Charge transfer with three strictly correlated electrons on 8 sites of a square lattice

A finite lattice model has three electrons, at most one per site. The sites are A (0,0), B (0,1), C (1,1), D (6,0), E (4,1), F (5,1), G (6,1), H (4,2):

  A           D
  B C     E F G
          H

The Coulomb pair energy 100/r is rounded to w = 100, 71, 50, 45, 35, 33, 32, 25, 24, 22, 20, 20, 17, 16 at squared distances r² = 1, 2, 4, 5, 8, 9, 10, 16, 17, 20, 25, 26, 36, 37. For 0 ≤ x ≤ 0.6 the mean occupations are ρ = A x, B 0.1 + x, C 0.4, D 0.1 + x, E 0.9 − x, F 0.6 − x, G 0.2, H 0.7 − x. A plan is a mixture of configurations (lists of occupied sites) with these means, and V(x) is the least mean repulsion of any plan.

The pair energies are
    B   C  D  E   F   G   H
A 100  71 17 24  20  16  22
B     100 16 25  20  17  24
C         20 33  25  20  32
D            45  71 100  35
E               100  50 100
F                   100  71
G                        45

Lower bounds. For a potential u on the sites, let c be the least of repulsion minus summed u over the 56 configurations. Averaging over a plan gives V(x) ≥ c + Σ u_i ρ_i(x), a line of slope u_A + u_B + u_D − u_E − u_F − u_H. Each u below is optimal at the stated x, and a configuration that attains c is in brackets.
1. At x = 0, u = (0, 3, 16, 34, 159, 125, 49, 129) has c = 146 − 288 = −142 (AEH) and Σuρ = 328.3 − 376x, so V ≥ 186.3 − 376x.
2. At x = 0.6, u = (64, 92, 67, 1, 17, 8, 0, 6) has c = 133 − 157 = −24 (ABD) and Σuρ = 60.4 + 126x, so V ≥ 36.4 + 126x.
3. Lines 1 and 2 cross at x ≈ 0.30, where u = (30, 32, 44, 0, 73, 40, 5, 62) has c = 128 − 147 = −19 (ACE) and Σuρ = 154.9 − 113x, so V ≥ 135.9 − 113x.
4. Lines 1 and 3 cross at x ≈ 0.19, where u = (0, 2, 15, 34, 127, 94, 39, 97) has c = 146 − 224 = −78 (AEH) and Σuρ = 256 − 282x, so V ≥ 178 − 282x.
5. Lines 2 and 3 cross at x ≈ 0.42, where u = (30, 31, 43, 0, 26, 14, 5, 15) has c = 128 − 99 = 29 (ACE) and Σuρ = 63.6 + 6x, so V ≥ 92.6 + 6x.
6. Lines 1 and 4 cross at x ≈ 0.09, where u = (0, 3, 16, 34, 138, 104, 49, 108) has c = 146 − 246 = −100 (AEH) and Σuρ = 282.1 − 313x, so V ≥ 182.1 − 313x.
7. Lines 3 and 4 cross at x ≈ 0.25, where u = (0, 2, 14, 34, 126, 93, 39, 96) has c = 146 − 222 = −76 (AEH) and Σuρ = 253.4 − 279x, so V ≥ 177.4 − 279x.
8. Lines 3 and 5 cross at x ≈ 0.36, where u = (30, 31, 43, 0, 51, 39, 5, 40) has c = 128 − 124 = 4 (ACE) and Σuρ = 118.6 − 69x, so V ≥ 122.6 − 69x.
9. Lines 2 and 5 cross at x ≈ 0.47, where u = (64, 65, 44, 1, 21, 9, 0, 10) has c = 149 − 150 = −1 (ABE) and Σuρ = 55.5 + 90x, so V ≥ 54.5 + 90x.
10. Lines 4 and 6 cross at x ≈ 0.13, where u = (0, 2, 15, 34, 137, 104, 49, 107) has c = 146 − 244 = −98 (AEH) and Σuρ = 280 − 312x, so V ≥ 182 − 312x.
11. Lines 3 and 8 cross at x ≈ 0.30, where u = (30, 32, 44, 0, 52, 40, 5, 41) has c = 128 − 126 = 2 (ACE) and Σuρ = 121.3 − 71x, so V ≥ 123.3 − 71x.
12. Lines 5 and 9 cross at x ≈ 0.45, where u = (63, 64, 43, 0, 26, 14, 5, 15) has c = 149 − 153 = −4 (ABE) and Σuρ = 66.9 + 72x, so V ≥ 62.9 + 72x.
13. Lines 2 and 9 cross at x ≈ 0.50, where u = (64, 92, 68, 1, 18, 9, 0, 7) has c = 149 − 174 = −25 (ABE) and Σuρ = 63 + 123x, so V ≥ 38 + 123x.

Upper bounds. At both ends, and wherever the highest line changes, a plan attains it:
x = 0: 0.3 CEF + 0.2 EFH + 0.2 EGH + 0.1 BEH + 0.1 CFH + 0.1 DEH costs 0.3·158 + 0.2·271 + 0.2·195 + 0.1·149 + 0.1·128 + 0.1·180 = 186.3.
Lines 1 and 6, x = 4.2/63 = 1/15: 7/30 CEF + 0.2 EGH + 1/6 CFH + 1/6 DEH + 2/15 BEF + 1/15 AEH + 1/30 BEH costs (7/30)·158 + 0.2·195 + (1/6)·128 + (1/6)·180 + (2/15)·145 + (1/15)·146 + (1/30)·149 = 4837/30.
Lines 6 and 10, x = 0.1: 0.2 BEF + 0.2 CFH + 0.2 DEH + 0.1 AEH + 0.1 CEF + 0.1 CEG + 0.1 EGH costs 0.2·145 + 0.2·128 + 0.2·180 + 0.1·146 + 0.1·158 + 0.1·103 + 0.1·195 = 150.8.
Lines 10 and 4, x = 4/30 = 2/15: 7/30 BEF + 7/30 DEH + 0.2 CEG + 0.2 CFH + 0.1 AEH + 1/30 AFH costs (7/30)·145 + (7/30)·180 + 0.2·103 + 0.2·128 + 0.1·146 + (1/30)·113 = 140.4.
Lines 4 and 7, x = 0.6/3 = 0.2: 0.2 BFH + 0.2 CDE + 0.2 CEG + 0.1 AEH + 0.1 AFH + 0.1 BEF + 0.1 DEH costs 0.2·115 + 0.2·98 + 0.2·103 + 0.1·146 + 0.1·113 + 0.1·145 + 0.1·180 = 121.6.
Lines 7 and 3, x = 41.5/166 = 0.25: 0.2 BFH + 0.2 CDE + 0.2 CEG + 0.15 AFH + 0.15 BDE + 0.1 AEH costs 0.2·115 + 0.2·98 + 0.2·103 + 0.15·113 + 0.15·86 + 0.1·146 = 107.65.
Lines 3 and 11, x = 12.6/42 = 0.3: 0.3 BDE + 0.2 AFH + 0.2 CEG + 0.1 ACE + 0.1 BFH + 0.1 CDH costs 0.3·86 + 0.2·113 + 0.2·103 + 0.1·128 + 0.1·115 + 0.1·87 = 102.
Lines 11 and 8, x = 0.7/2 = 0.35: 0.25 BDE + 0.2 BDH + 0.2 CEG + 0.15 AFH + 0.1 ACE + 0.1 ACF costs 0.25·86 + 0.2·75 + 0.2·103 + 0.15·113 + 0.1·128 + 0.1·116 = 98.45.
Lines 8 and 5, x = 30/75 = 0.4: 0.3 BDH + 0.2 ACF + 0.2 BDE + 0.1 ACE + 0.1 AEG + 0.1 CEG costs 0.3·75 + 0.2·116 + 0.2·86 + 0.1·128 + 0.1·90 + 0.1·103 = 95.
Lines 5 and 12, x = 29.7/66 = 0.45: 0.3 BDE + 0.25 BDH + 0.15 ACF + 0.15 ACG + 0.1 ACE + 0.05 AEG costs 0.3·86 + 0.25·75 + 0.15·116 + 0.15·107 + 0.1·128 + 0.05·90 = 95.3.
Lines 12 and 9, x = 8.4/18 = 7/15: 1/3 BDE + 0.2 ACG + 0.2 BDH + 2/15 ACF + 1/15 ACE + 1/30 ABE + 1/30 ADH costs (1/3)·86 + 0.2·107 + 0.2·75 + (2/15)·116 + (1/15)·128 + (1/30)·149 + (1/30)·74 = 96.5.
Lines 9 and 13, x = 16.5/33 = 0.5: 0.3 BDE + 0.2 ACG + 0.2 BDH + 0.1 ABE + 0.1 ACD + 0.1 ACF costs 0.3·86 + 0.2·107 + 0.2·75 + 0.1·149 + 0.1·108 + 0.1·116 = 99.5.
Lines 13 and 2, x = 1.6/3 = 8/15: 4/15 BDE + 0.2 ACG + 1/6 ACD + 1/6 BDH + 0.1 ABE + 1/15 ABF + 1/30 BCD costs (4/15)·86 + 0.2·107 + (1/6)·108 + (1/6)·75 + 0.1·149 + (1/15)·140 + (1/30)·136 = 103.6.
x = 0.6: 0.2 ABD + 0.2 ACG + 0.2 BDE + 0.1 ABE + 0.1 ACD + 0.1 BCD + 0.1 BDH costs 0.2·133 + 0.2·107 + 0.2·86 + 0.1·149 + 0.1·108 + 0.1·136 + 0.1·75 = 112.
Mixing neighbouring plans attains it in between, so V is exact throughout. Its greatest sag below its end-to-end chord is 47.69, and relative to that the largest gap was 59% with 2 lines, 20% with 3, 13% with 4, 5.7% with 5 to 7, 2.6% with 8, 0.49% with 9 to 11 and 0.19% with 12.

At a kink two potentials are optimal, so their difference stops a combination of counts n from fluctuating:
x | slope | in every optimal plan
1/15 | −376 → −313 | n(EFH) = 2
0.1 | −313 → −312 | n(ADFG) = 1
2/15 | −312 → −282 | n(ABCD) = 1
0.2 | −282 → −279 | n(ABDG) = 1
0.25 | −279 → −113 | 64n(ABC) − 19n(EF) = 45
0.3 | −113 → −71 | n(EH) = 1
0.35 | −71 → −69 | n(ADG) = 1
0.4 | −69 → 6 | n(EFH) = 1
0.45 | 6 → 72 | n(AB) = 1
7/15 | 72 → 90 | n(ABCD) = 2
0.5 | 90 → 123 | 9n(B) + 8n(C) − n(EH) = 8, and also n(BC) = 1
8/15 | 123 → 126 | n(ABDG) = 2
For any bias b between −279 and −113, V(x) − bx is least at x = 0.25.